Staging in an intercalation compound, with V₃, V₄, V₅, V₆ and μ

Each gallery of an infinite layered host is empty or full, n = 0 or 1, and full galleries must be at least 3 apart. The energy is the sum over i of w = V₃nᵢ₋₃nᵢ + V₄nᵢ₋₄nᵢ + V₅nᵢ₋₅nᵢ + V₆nᵢ₋₆nᵢ − μnᵢ. Bound the least energy per gallery, E₀, over all sequences, for (V₃, V₄, V₅, V₆, μ) = (5, 4, 2, −2, 1), (1, 2, 1, 1, 3) and (−1, 3, 1, 2, 2).

A sequence is a walk v → v′ on 13 states, the last six symbols, and w(x) is the cost of appending x, with × if that is forbidden. For any function u, u(v′) − u(v) telescopes, so E₀ ≥ min [w + u(v′) − u(v)] over all steps. Any cycle's mean cost is an upper bound, and the best u reaches the minimum mean cycle.

For (5, 4, 2, −2, 1), no step is cheaper than appending 1 to 100000, so E₀ ≥ −2 − 1 = −3.

v | w(0) | w(1)
000000 | 0 | −1
000001 | 0 | ×
000010 | 0 | ×
000100 | 0 | 4
001000 | 0 | 3
001001 | 0 | ×
010000 | 0 | 1
010001 | 0 | ×
010010 | 0 | ×
100000 | 0 | −3
100001 | 0 | ×
100010 | 0 | ×
100100 | 0 | 2

Write the state as abdegm. A linear program finds the best polynomial u of each degree.
Karp's algorithm finds the cycle (000001), which gives E₀ ≤ −1/2. Gaps are relative to the full range of the energy per gallery, from the minimum to the maximum mean cycle, 3/2.
Degree 1, 6 coefficients: u = (m − 8a − 8b − 6d − 3e)/4 gives E₀ ≥ −3/4, a gap of 17%.
Degree 2, 12 coefficients: u = (m + 2ae + ag + bg − 4a − 3b − 2d − e)/2 gives E₀ ≥ −1/2. Then no excess Δ = w + u(v′) − u(v) + 1/2 is negative:

v | u | Δ(0) | Δ(1)
000000 | 0 | 1/2 | 0
000001 | 1/2 | 0 | ×
000010 | 0 | 0 | ×
000100 | −1/2 | 0 | 9/2
001000 | −1 | 0 | 7/2
001001 | −1/2 | 0 | ×
010000 | −3/2 | 0 | 3/2
010001 | −1 | 0 | ×
010010 | −1 | 0 | ×
100000 | −2 | 5/2 | 0
100001 | −3/2 | 2 | ×
100010 | −3/2 | 3/2 | ×
100100 | −3/2 | 1 | 7/2

Δ vanishes along 000001 → 000010 → 000100 → 001000 → 010000 → 100000 → 000001, which repeats (000001), which is stage 6, so E₀ = (V₆ − μ)/6 = −1/2. No other cycle ties. A cheapest fault, …(000001) 0000001 (000001)…, pays 5/2 on 100000 → 000000. Now vary μ alone. As E₀ is concave, certificates at the crossings and limits (not shown) prove the whole table.

a ground state | E₀ | range
(0) | 0 | μ ≤ −2
(000001) | (−2 − μ)/6 | −2 ≤ μ ≤ 8
(001) | (3 − μ)/3 | μ ≥ 8

For (1, 2, 1, 1, 3), no step is cheaper than appending 1 to 000000, so E₀ ≥ −3.

v | w(0) | w(1)
000000 | 0 | −3
000001 | 0 | ×
000010 | 0 | ×
000100 | 0 | −2
001000 | 0 | −1
001001 | 0 | ×
010000 | 0 | −2
010001 | 0 | ×
010010 | 0 | ×
100000 | 0 | −2
100001 | 0 | ×
100010 | 0 | ×
100100 | 0 | −1

Karp's algorithm finds the cycle (00001001), which gives E₀ ≤ −1/2. Gaps are relative to the full range, 1/2.
Degree 1, 6 coefficients: u = (3e + 6g + 9m)/4 gives E₀ ≥ −3/4, a gap of 50%.
Degree 2, 12 coefficients: u = (a + 2b + 3d + 3e + 4g + 5m − 2ag − am − bg − 3bm − 2dm)/2 gives E₀ ≥ −1/2. Then no excess Δ = w + u(v′) − u(v) + 1/2 is negative:

v | u | Δ(0) | Δ(1)
000000 | 0 | 1/2 | 0
000001 | 5/2 | 0 | ×
000010 | 2 | 0 | ×
000100 | 3/2 | 1/2 | 0
001000 | 3/2 | 0 | 0
001001 | 3 | 0 | ×
010000 | 1 | 0 | 0
010001 | 2 | 0 | ×
010010 | 5/2 | 0 | ×
100000 | 1/2 | 0 | 1/2
100001 | 5/2 | 0 | ×
100010 | 3/2 | 1/2 | ×
100100 | 2 | 0 | 1/2

Δ vanishes along 001001 → 010010 → 100100 → 001000 → 010000 → 100001 → 000010 → 000100 → 001001, which repeats (00001001), with spacings 5 and 3, so E₀ = (V₃ + V₅ − 2μ)/8 = −1/2. Other cycles, such as (0000001001), have no excess either. In all, 12 steps on 11 states lie on such cycles. The largest eigenvalue of their adjacency matrix is the root 1.0804 of x¹⁰ − x² − 1, whose logarithm, 0.077, is the residual entropy per gallery. Now vary μ alone.

a ground state | E₀ | range
(0) | 0 | μ ≤ 0
(0000001) | −μ/7 | 0 ≤ μ ≤ 7/4
(0000001001) | (1 − 2μ)/10 | 7/4 ≤ μ ≤ 3
(00001001) | (1 − μ)/4 | 3 ≤ μ ≤ 5
(001) | (2 − μ)/3 | μ ≥ 5

For (−1, 3, 1, 2, 2), no step is cheaper than appending 1 to 000100, so E₀ ≥ −1 − 2 = −3.

v | w(0) | w(1)
000000 | 0 | −2
000001 | 0 | ×
000010 | 0 | ×
000100 | 0 | −3
001000 | 0 | 1
001001 | 0 | ×
010000 | 0 | −1
010001 | 0 | ×
010010 | 0 | ×
100000 | 0 | 0
100001 | 0 | ×
100010 | 0 | ×
100100 | 0 | −1

Karp's algorithm finds the cycle (00001001), which gives E₀ ≤ −1/2. Gaps are relative to the full range, 3/4.
Degree 1, 6 coefficients: u = (3a + 6b + 9d + 5e + 5g + 5m)/4 gives E₀ ≥ −3/4, a gap of 33%.
Degree 2, 12 coefficients: u = (a + 2b + 3d + e + 2g + 3m + 2ae − 4ag − am + bg − 5bm)/2 gives E₀ ≥ −1/2. Then no excess Δ = w + u(v′) − u(v) + 1/2 is negative:

v | u | Δ(0) | Δ(1)
000000 | 0 | 1/2 | 0
000001 | 3/2 | 0 | ×
000010 | 1 | 0 | ×
000100 | 1/2 | 3/2 | 0
001000 | 3/2 | 0 | 0
001001 | 3 | 0 | ×
010000 | 1 | 0 | 0
010001 | 0 | 0 | ×
010010 | 5/2 | 0 | ×
100000 | 1/2 | 0 | 3/2
100001 | 3/2 | 0 | ×
100010 | −1/2 | 3/2 | ×
100100 | 2 | 0 | 1/2

Δ vanishes along 001001 → 010010 → 100100 → 001000 → 010000 → 100001 → 000010 → 000100 → 001001, which repeats (00001001), with spacings 5 and 3, so E₀ = (V₃ + V₅ − 2μ)/8 = −1/2. Other cycles, such as (0000001001), have no excess either. In all, 12 steps on 11 states lie on such cycles. The largest eigenvalue of their adjacency matrix is the root 1.0804 of x¹⁰ − x² − 1, whose logarithm, 0.077, is the residual entropy per gallery. Now vary μ alone.

a ground state | E₀ | range
(0) | 0 | μ ≤ −1/2
(0000001001) | (−1 − 2μ)/10 | −1/2 ≤ μ ≤ 2
(00001001) | −μ/4 | 2 ≤ μ ≤ 4
(001) | (1 − μ)/3 | μ ≥ 4